Closed-walk bounds for the Γ-matrix Kitaev model on a 1/2-depleted body-centred cubic lattice, K = (2, 3, 2)

Spins 3/2, each with five anticommuting Hermitian matrices Γ that square to 1, sit on an infinite body-centred cubic lattice with 1/2 of its sites removed. Its 3D cell has four sites (A1 to A4), and A4(0,0,−1) is A4 shifted by (0,0,−1) cells. Each cell's eight bonds form three symmetry classes:
class 1, K₁ = 2: A1–A4, A2–A3 (making dimers)
class 2, K₂ = 3: A1–A4(0,0,−1), A2–A3(0,−1,0) (making dimers)
class 3, K₃ = 2: A1–A2, A1–A2(1,0,0), A3–A4, A3–A4(−1,0,0) (making chains)
A site uses a different Γ for each of its bonds in H = Σ K ΓᵢΓⱼ. Bound the ground-state energy per site, e, without assuming a flux sector.

Bounds are rounded outwards (lower ones down, upper ones up), and any percentage after “over” down. Gaps come from the printed bounds.

Kitaev's mapping turns H into free Majorana fermions with conserved bond signs uᵢⱼ = −uⱼᵢ = ±1. For the best signs, e = −⟨|ε|⟩/2, averaged over the eigenvalues ε of Mᵢⱼ = iKuᵢⱼ. Row sums show |ε| ≤ 9. The moments μₙ = ⟨εⁿ⟩ count closed walks, and odd loops cancel against their reverses. Let w₁, w₂, w₃, w₄, w₅, w₆ be the mean product of iu around these loops, from −1 (π flux) to 1:
w₁: A1–A2–A3–A4, two squares a cell
w₂: A1–A2–A3(0,−1,0)–A4(0,−1,0)–A3(1,−1,0)–A2(1,0,0), two hexagons a cell
w₃: A1–A2–A3–A4–A3(1,0,0)–A2(1,0,0), two hexagons a cell
w₄: A1–A4–A3–A2–A3(0,−1,0)–A4(0,−1,0)–A3(1,−1,0)–A2(1,0,0), eight octagons a cell
w₅: A1–A2–A3–A2(0,1,0)–A1(0,1,0)–A2(1,1,0)–A3(1,0,0)–A2(1,0,0), four octagons a cell
w₆: A1–A2–A3–A4–A3(1,0,0)–A4(1,0,0)–A1(1,0,0)–A2(1,0,0), two octagons a cell
With ΣK² = 21 at A1,
  μ₂ = 21
  μ₄ = 753 + 64w₁
  μ₆ = 31893 + 6528w₁ + 864w₂ + 384w₃
  μ₈ = 1470241 + 494848w₁ + 105984w₂ + 54272w₃ + 18432w₄ + 9216w₅ + 2048w₆

Cauchy–Schwarz gives e ≥ −√μ₂/2 ≥ −2.2913. An even polynomial that touches t = |ε| from above at 3 and 6 uses more:
  32076 + 6075t² − 108t⁴ + t⁶ − 26244t = (t − 3)²(t − 6)²(99 + 18t + t²) ≥ 0.
Averaging gives 26244⟨|ε|⟩ ≤ 110220 − 384w₁ + 864w₂ + 384w₃, which is at most 111852, at w₁ = −1, w₂ = 1 and w₃ = 1. So e ≥ −3107/1458 > −2.1311.

For a trial sector, take u = 1 along each bond as listed, but −1 on A1–A2(1,0,0) and A3–A4(−1,0,0), repeated in every cell. Then w₁ = −1, w₂ = 1, w₃ = 1, w₄ = −1, w₅ = 1 and w₆ = −1, and this sector has μ₄ = 689 and μ₆ = 26613. Hölder's inequality gives e ≤ −√(μ₂³/μ₄)/2 ≤ −1.8331, and polynomials under |ε| of degree 8, 12 and 32 give −1.9870, −2.0337 and −2.0744. An uncertified band sum is −2.0791.

Any even polynomial above |ε| on [0, 9] bounds e from below once every loop is given its worst flux. A linear program picks one of each degree, and Sturm's theorem checks it. The last two columns describe the uncertified optimum, and like the gap they use the loop relations.
degree | loop types | e ≥ | with loop relations | relative gap to −2.0744 | touches at t | w₁, w₂, w₃, w₄
2 | 0 | −2.2913 | −2.2913 | 10% | 4.6 | –
4 | 1 | −2.2112 | −2.2112 | 6.6% | 4.1, 9.0 | −1
6 | 3 | −2.1278 | −2.1278 | 2.6% | 2.9, 6.4 | −1, 1, 1
8 | 6 | −2.1206 | −2.1163 | 2.0% | 2.7, 6.1, 9.0 | −1, 1, 1, −1
10 | 25 | −2.1170 | −2.0966 | 1.1% | 2.1, 5.0, 7.0 | −1, 1, 1, −1
12 | 87 | −2.1170 | −2.0937 | 0.93% | 1.9, 4.8, 6.8, 9.0 | −1, 1, 1, −1
Loops of types 1 and 4 merge into one of type 5, whose sign is their product. That relation requires −w₁ − w₄ − w₅ ≤ 1. Without the relations, the optimum at degree 8 has w₁ = −1, w₄ = −1 and w₅ = −1, which makes the left side 3.

The best lower bound is the table's entry for degree 12 with loop relations, from a separate polynomial that isn't printed. So −2.0937 ≤ e ≤ −2.0744. At degree 12 with the loop relations, w₁ ≥ −0.27 would force e ≥ −2.0743, so over 63% of those squares have π flux; and w₂ ≤ −0.34 would force e ≥ −2.0742, so over 33% of those hexagons have zero flux; and w₃ ≤ −0.38 would force e ≥ −2.0743, so over 31% of those hexagons have zero flux. The 0.0193 between the bounds is too wide for this energy argument to fix the sign of w₂ or w₃. Only w₁, w₂ and w₃ were tested in this way.